An interlayer exciton

The carriers' planes are d = 0.5 apart, so v = 1/√(r² + 0.25). In excitonic units the relative motion in the continuum plane has H = −½∇² + V, with V = −v. Enclose E, the second level with angular momentum m = 0.

Bounds are rounded outwards (lower ones down, upper ones up), and coefficients so as to lower each tangent and raise the parabola. Gaps and percentages come from the printed numbers.

Near 0, v ≈ 2 − 4r², and far out v ≈ 1/r − 0.125/r³. Since V ≥ −1/r, the Coulomb level with one node, n = 3/2, gives E ≥ −1²/(2·1.5²) = −2/9. V is convex in 1/r, so it lies above its tangent at r = 2.5, −0.0151 − 0.9429/r. Hence E ≥ −0.0151 − 0.9429²/(2·1.5²) ≥ −0.2127. V is concave in r², so it lies below the parabola −0.1662 + 0.0006828r² that touches at r = 9. Its frequency is ω = √0.0013656, so E ≤ −0.1662 + 3ω ≤ −0.0553.

Some values, each from the unrounded v:
r | r·v | V | tangent | parabola
0.2 | 0.371 | −1.86 | −4.73 | −0.166
0.5 | 0.707 | −1.41 | −1.90 | −0.166
1 | 0.894 | −0.894 | −0.958 | −0.166
3 | 0.986 | −0.329 | −0.329 | −0.160
4 | 0.992 | −0.248 | −0.251 | −0.155
5 | 0.995 | −0.199 | −0.204 | −0.149
8 | 0.998 | −0.125 | −0.133 | −0.123
10 | 0.999 | −0.0999 | −0.109 | −0.0979
30 | 1.00 | −0.0333 | −0.0465 | 0.448

Temple's E ≥ ⟨H⟩ − variance/(ρ − ⟨H⟩) needs a floor ρ under all but two levels of m = 0. The tangent at r = 6.4, with n = 5/2, gives −0.001 − 0.991²/(2·2.5²) ≥ −0.0796. That is used as ρ.

Lehmann's and Ritz's bounds from (1 + αr)exp(−αr), with a geometric sequence of α chosen afresh in each row. The moments (uncertified) are Ritz's, and the variance is that of the mixture with the highest Temple bound. Gaps are relative to the binding at the best upper bound.
functions | first α | ratio | ⟨r⟩ | ⟨v⟩ | variance | lower | upper | gap/binding | seconds, given the α
2 | 0.46 | 2 | 5.28 | 0.253 | 2.4e-4 | −0.1495 | −0.1457 | 0.026 | 0.02
3 | 0.46 | 1.5 | 5.26 | 0.257 | 1.5e-4 | −0.1481 | −0.1458 | 0.016 | 0.02
4 | 0.4 | 2 | 5.62 | 0.245 | 1.5e-4 | −0.1468 | −0.1447 | 0.014 | 0.03
6 | 0.5 | 1.5 | 5.22 | 0.258 | 7.4e-7 | −0.145886 | −0.145875 | 7.5e-5 | 0.03
9 | 0.5 | 1.5 | 5.22 | 0.258 | 5.7e-8 | −0.14587590 | −0.14587520 | 4.8e-6 | 0.04
13 | 0.4 | 1.3 | 5.22 | 0.258 | 7.6e-10 | −0.145875660 | −0.145875648 | 8.2e-8 | 0.06

So −0.145875660 ≤ E ≤ −0.145875648. Half of the variance comes from r < 0.55 with two functions, and from r < 0.50 with 13. Relative to the binding energy, the earlier lower bounds fall short of the best upper one by 52% (Coulomb) and 46% (tangent).

Varying d:
d | tangent | parabola | lower | upper
0.175 | −0.221 | −0.0555 | −0.17760 | −0.17759
0.35 | −0.2173 | −0.0554 | −0.15759 | −0.15758
0.5 | −0.2127 | −0.0553 | −0.14588 | −0.14587
0.7 | −0.2054 | −0.0551 | −0.13415 | −0.13414
1.4 | −0.1772 | −0.0542 | −0.10866 | −0.10865